A ferromagnet with one antiferromagnetic bond on a graph of five sites and eight bonds

For spins ½, Dᵢⱼ = 1/4 − Sᵢ·Sⱼ projects a pair on its singlet. Up to which K is the polarized state, of energy 0, a ground state?
  (a) H = D₁₂ + D₁₃ + 2D₂₃ + D₂₄ + 2D₂₅ + 2D₃₄ + D₃₅ − K·D₄₅
  (b) H = D₁₂ + 3D₁₃ + D₂₄ + D₂₅ + D₃₄ + D₃₅ + 3D₄₅ − K·D₂₃
  (c) H = D₁₂ + D₁₃ + D₂₄ + D₂₅ + D₃₄ + D₃₅ + D₄₅ − K·D₂₃
  (d) H = 3D₁₂ + 2D₁₃ + 2D₂₃ + 4D₂₄ + 4D₂₅ + 4D₃₄ + 2D₄₅ − K·D₃₅

Bounds are rounded outwards (lower ones down, upper ones up).

(a) By the octopus inequality of Caputo, Liggett and Richthammer, a star of positive couplings obeys Σᵢ JᵢDₖᵢ ≥ Σ JᵢJⱼDᵢⱼ/ΣJ, summed over the pairs of its ends, just as a star of conductances equals a mesh. Remove sites 1, 2 and 3 in turn:
  D₁₂ + D₁₃ ≥ (1/2)D₂₃, making (5/2)D₂₃
  (5/2)D₂₃ + D₂₄ + 2D₂₅ ≥ (5/11)D₃₄ + (10/11)D₃₅ + (4/11)D₄₅, making (27/11)D₃₄ and (21/11)D₃₅
  (27/11)D₃₄ + (21/11)D₃₅ ≥ (189/176)D₄₅, making (23/16)D₄₅
So H ≥ (23/16 − K)D₄₅, whatever the number of flipped spins.

One flipped spin with amplitudes cᵢ has 2⟨ψ|Dᵢⱼ|ψ⟩ = (cᵢ − cⱼ)². Take the network's voltages, in reverse order: c₄ = 16, c₅ = 0,
  c₃ = (9c₄ + 7c₅)/16 = 9
  c₂ = (5c₃ + 2c₄ + 4c₅)/11 = 7
  c₁ = (c₂ + c₃)/2 = 8
Then 2⟨ψ|H|ψ⟩ = 1² + 1² + 2·2² + 9² + 2·7² + 2·7² + 9² − 16²K = 368 − 256K. The threshold is exactly K = 23/16 = 1.4375.

Subtracting the mean of c leaves this unchanged, and makes the squared norm 450 − 40²/5 = 130. At K = 2, then, the ground-state energy is at least 23/16 − 2 = −9/16 = −0.5625 and at most (368 − 512)/(2·130) = −36/65 ≤ −0.5538. Numerically (uncertified) it is −0.555.

(b) Remove sites 1, 4 and 5 in turn:
  D₁₂ + 3D₁₃ ≥ (3/4)D₂₃
  D₂₄ + D₃₄ + 3D₄₅ ≥ (1/5)D₂₃ + (3/5)D₂₅ + (3/5)D₃₅, making (19/20)D₂₃, (8/5)D₂₅ and (8/5)D₃₅
  (8/5)D₂₅ + (8/5)D₃₅ ≥ (4/5)D₂₃, making (7/4)D₂₃
So H ≥ (7/4 − K)D₂₃.

The voltages are c₂ = 4, c₃ = 0,
  c₅ = (c₂ + c₃)/2 = 2
  c₄ = (c₂ + c₃ + 3c₅)/5 = 2
  c₁ = (c₂ + 3c₃)/4 = 1
Then 2⟨ψ|H|ψ⟩ = 3² + 3·1² + 2² + 2² + 2² + 2² − 4²K = 28 − 16K. The threshold is exactly K = 7/4 = 1.75.

The squared norm becomes 25 − 9²/5 = 44/5. At K = 2, then, the ground-state energy is at least 7/4 − 2 = −1/4 = −0.25 and at most (28 − 32)/(2·(44/5)) = −5/22 ≤ −0.2272. Numerically it is −0.229.

(c) Remove sites 1, 4 and 5 in turn:
  D₁₂ + D₁₃ ≥ (1/2)D₂₃
  D₂₄ + D₃₄ + D₄₅ ≥ (1/3)D₂₃ + (1/3)D₂₅ + (1/3)D₃₅, making (5/6)D₂₃, (4/3)D₂₅ and (4/3)D₃₅
  (4/3)D₂₅ + (4/3)D₃₅ ≥ (2/3)D₂₃, making (3/2)D₂₃
So H ≥ (3/2 − K)D₂₃.

The voltages are c₂ = 2, c₃ = 0,
  c₅ = (c₂ + c₃)/2 = 1
  c₄ = (c₂ + c₃ + c₅)/3 = 1
  c₁ = (c₂ + c₃)/2 = 1
Then 2⟨ψ|H|ψ⟩ = 1² + 1² + 1² + 1² + 1² + 1² − 2²K = 6 − 4K. The threshold is exactly K = 3/2 = 1.5.

The squared norm becomes 7 − 5²/5 = 2. At K = 2, then, the ground-state energy is at least 3/2 − 2 = −1/2 = −0.5 and at most (6 − 8)/(2·2) = −1/2 = −0.5. Numerically it is −0.500.

(d) Remove sites 1, 2 and 4 in turn:
  3D₁₂ + 2D₁₃ ≥ (6/5)D₂₃, making (16/5)D₂₃
  (16/5)D₂₃ + 4D₂₄ + 4D₂₅ ≥ (8/7)D₃₄ + (8/7)D₃₅ + (10/7)D₄₅, making (36/7)D₃₄ and (24/7)D₄₅
  (36/7)D₃₄ + (24/7)D₄₅ ≥ (72/35)D₃₅, making (16/5)D₃₅
So H ≥ (16/5 − K)D₃₅.

The voltages are c₃ = 10, c₅ = 0,
  c₄ = (3c₃ + 2c₅)/5 = 6
  c₂ = (4c₃ + 5c₄ + 5c₅)/14 = 5
  c₁ = (3c₂ + 2c₃)/5 = 7
Then 2⟨ψ|H|ψ⟩ = 3·2² + 2·3² + 2·5² + 4·1² + 4·5² + 4·4² + 2·6² − 10²K = 320 − 100K. The threshold is exactly K = 16/5 = 3.2.

The squared norm becomes 210 − 28²/5 = 266/5. At K = 4, then, the ground-state energy is at least 16/5 − 4 = −4/5 = −0.8 and at most (320 − 400)/(2·(266/5)) = −100/133 ≤ −0.7518. Numerically it is −0.759.